Local energies for the spin-1/2 XXZ model on a graph of seven sites and twelve bonds

The bonds ⟨ij⟩ are 1–2, 1–3, 1–4, 1–5, 1–6, 2–7, 3–5, 3–7, 4–6, 4–7, 5–7, 6–7. H = Σ J [Δ SᵢᶻSⱼᶻ − SᵢˣSⱼˣ − SᵢʸSⱼʸ], in the sector whose total Sᶻ is N below its maximum. Enclose the lowest eigenvalue E₀ for
  (a) N = 3; J = 4; Δ = 1
  (b) N = 3; J = 4; Δ = 1/2
  (c) N = 3; J = 8 on 3–5, 4–6 and 4 elsewhere; Δ = 3

Bounds are rounded outwards (lower ones down, upper ones up). Percentages come from the rounded numbers as printed.

(a) No off-diagonal element is positive, so by Perron–Frobenius some ground state is nonnegative and has every symmetry. Up to the site permutations (3 4 5 6), (1 7) and (3 5), the amplitudes (with their weights) are ψ₁ on ↓↓↓↑↑↑↑ (8), ψ₂ on ↓↓↑↑↑↑↓ (1), ψ₃ on ↓↑↓↓↑↑↑ (8), ψ₄ on ↓↑↓↑↓↑↑ (4), ψ₅ on ↓↑↓↑↑↑↓ (4), ψ₆ on ↑↓↓↓↑↑↑ (4), ψ₇ on ↑↓↓↑↓↑↑ (2), ψ₈ on ↑↑↓↓↓↑↑ (4). The weight w counts the configurations that share an amplitude. H is symmetric for the squared norm Σ wψ², and ⟨H⟩ = Σ wψ(Hψ)/Σ wψ². On the amplitudes, H acts as
  (Hψ)₁ = −2ψ₁ − 2ψ₂ − 2ψ₅ − 4ψ₆ − 2ψ₇
  (Hψ)₂ = −16ψ₁ − 4ψ₂
  (Hψ)₃ = −6ψ₃ − 4ψ₅ − 2ψ₆ − 4ψ₈
  (Hψ)₄ = 2ψ₄ − 4ψ₅ − 2ψ₇ − 4ψ₈
  (Hψ)₅ = −4ψ₁ − 8ψ₃ − 4ψ₄ − 8ψ₅
  (Hψ)₆ = −8ψ₁ − 4ψ₃ − 8ψ₆
  (Hψ)₇ = −8ψ₁ − 4ψ₄
  (Hψ)₈ = −8ψ₃ − 4ψ₄ − 4ψ₈
The row sums are −12, −20, −16, −8, −24, −20, −12, −16, so E₀ ≥ −24 (Gershgorin).

For any positive ψ, the lowest level is a weighted average of the entry-by-entry ratios Hψ/ψ, as the overlap of ψ with that nonnegative ground state shows. So the least ratio is a lower bound (Barta), while ⟨H⟩ is an upper bound. ψ = (2, 3, 3, 2, 4, 3, 2, 3) gives Hψ = (−34, −44, −52, −28, −72, −52, −24, −44), with ratios of about −17, −14.67, −17.33, −14, −18, −17.33, −12, −14.67. The least gives E₀ ≥ −18, and ⟨H⟩ = (−544 − 132 − 1248 − 224 − 1152 − 624 − 96 − 528)/(32 + 9 + 72 + 16 + 64 + 36 + 8 + 36) = −1516/91 ≤ −16.6593.

ψ = (7, 9, 11, 6, 16, 11, 5, 9) gives Hψ = (−118, −148, −188, −98, −268, −188, −80, −148), with ratios of about −16.86, −16.44, −17.09, −16.33, −16.75, −17.09, −16, −16.44. The least gives E₀ ≥ −188/11 ≥ −17.0910, and ⟨H⟩ = (−6608 − 1332 − 16544 − 2352 − 17152 − 8272 − 800 − 5328)/(392 + 81 + 968 + 144 + 1024 + 484 + 50 + 324) ≤ −16.8410.

Hence −17.0910 ≤ E₀ ≤ −16.8410, a gap of 2.3% of the trial energy's depth below the best unsymmetrized configuration (at −6). Numerically (uncertified) E₀ ≈ −16.8467, so the lower bound has 98% of the slack.

(b) Now
  (Hψ)₁ = −2ψ₁ − 2ψ₂ − 2ψ₅ − 4ψ₆ − 2ψ₇
  (Hψ)₂ = −16ψ₁ − 2ψ₂
  (Hψ)₃ = −5ψ₃ − 4ψ₅ − 2ψ₆ − 4ψ₈
  (Hψ)₄ = ψ₄ − 4ψ₅ − 2ψ₇ − 4ψ₈
  (Hψ)₅ = −4ψ₁ − 8ψ₃ − 4ψ₄ − 5ψ₅
  (Hψ)₆ = −8ψ₁ − 4ψ₃ − 6ψ₆
  (Hψ)₇ = −8ψ₁ − 4ψ₄
  (Hψ)₈ = −8ψ₃ − 4ψ₄ − 3ψ₈
The row sums are −12, −18, −15, −9, −21, −18, −12, −15, so E₀ ≥ −21.

ψ = (3, 4, 4, 3, 5, 4, 3, 4) gives Hψ = (−46, −56, −64, −39, −81, −64, −36, −56), with ratios of about −15.33, −14, −16, −13, −16.2, −16, −12, −14. The least gives E₀ ≥ −81/5 = −16.2, and ⟨H⟩ = (−1104 − 224 − 2048 − 468 − 1620 − 1024 − 216 − 896)/(72 + 16 + 128 + 36 + 100 + 64 + 18 + 64) = −3800/249 ≤ −15.2610.

ψ = (11, 13, 16, 10, 20, 16, 9, 14) gives Hψ = (−170, −202, −248, −144, −312, −248, −128, −210), with ratios of about −15.45, −15.54, −15.5, −14.4, −15.6, −15.5, −14.22, −15. The least gives E₀ ≥ −78/5 = −15.6, and ⟨H⟩ = (−14960 − 2626 − 31744 − 5760 − 24960 − 15872 − 2304 − 11760)/(968 + 169 + 2048 + 400 + 1600 + 1024 + 162 + 784) ≤ −15.3719.

Hence −15.6 ≤ E₀ ≤ −15.3719, a gap of 1.8% of the trial energy's depth below the best unsymmetrized configuration (at −3). Numerically E₀ ≈ −15.3819, so the lower bound has 96% of the slack.

(c) Now
  (Hψ)₁ = −4ψ₁ − 2ψ₂ − 2ψ₅ − 4ψ₆ − 2ψ₇
  (Hψ)₂ = −16ψ₁ − 6ψ₂
  (Hψ)₃ = −20ψ₃ − 4ψ₅ − 2ψ₆ − 4ψ₈
  (Hψ)₄ = 12ψ₄ − 4ψ₅ − 2ψ₇ − 4ψ₈
  (Hψ)₅ = −4ψ₁ − 8ψ₃ − 4ψ₄ − 22ψ₅
  (Hψ)₆ = −8ψ₁ − 4ψ₃ − 26ψ₆
  (Hψ)₇ = −8ψ₁ − 4ψ₄ + 6ψ₇
  (Hψ)₈ = −8ψ₃ − 4ψ₄ − 10ψ₈
The row sums are −14, −22, −30, 2, −38, −38, −6, −22, so E₀ ≥ −38.

ψ = (1, 1, 2, 1, 3, 3, 1, 1) gives Hψ = (−26, −22, −62, −6, −90, −94, −6, −30), with ratios of about −26, −22, −31, −6, −30, −31.33, −6, −30. The least gives E₀ ≥ −94/3 ≥ −31.3334, and ⟨H⟩ = (−208 − 22 − 992 − 24 − 1080 − 1128 − 12 − 120)/(8 + 1 + 32 + 4 + 36 + 36 + 2 + 4) = −3586/123 ≤ −29.1544.

ψ = (3, 2, 8, 2, 10, 13, 1, 4) gives Hψ = (−90, −60, −242, −34, −304, −394, −26, −112), with ratios of about −30, −30, −30.25, −17, −30.4, −30.31, −26, −28. The least gives E₀ ≥ −152/5 = −30.4, and ⟨H⟩ = (−2160 − 120 − 15488 − 272 − 12160 − 20488 − 52 − 1792)/(72 + 4 + 512 + 16 + 400 + 676 + 2 + 64) ≤ −30.0870.

Hence −30.4 ≤ E₀ ≤ −30.0870, a gap of 2.6% of the trial energy's depth below the best unsymmetrized configuration (at −18). Numerically E₀ ≈ −30.1433, so the lower bound has 82% of the slack.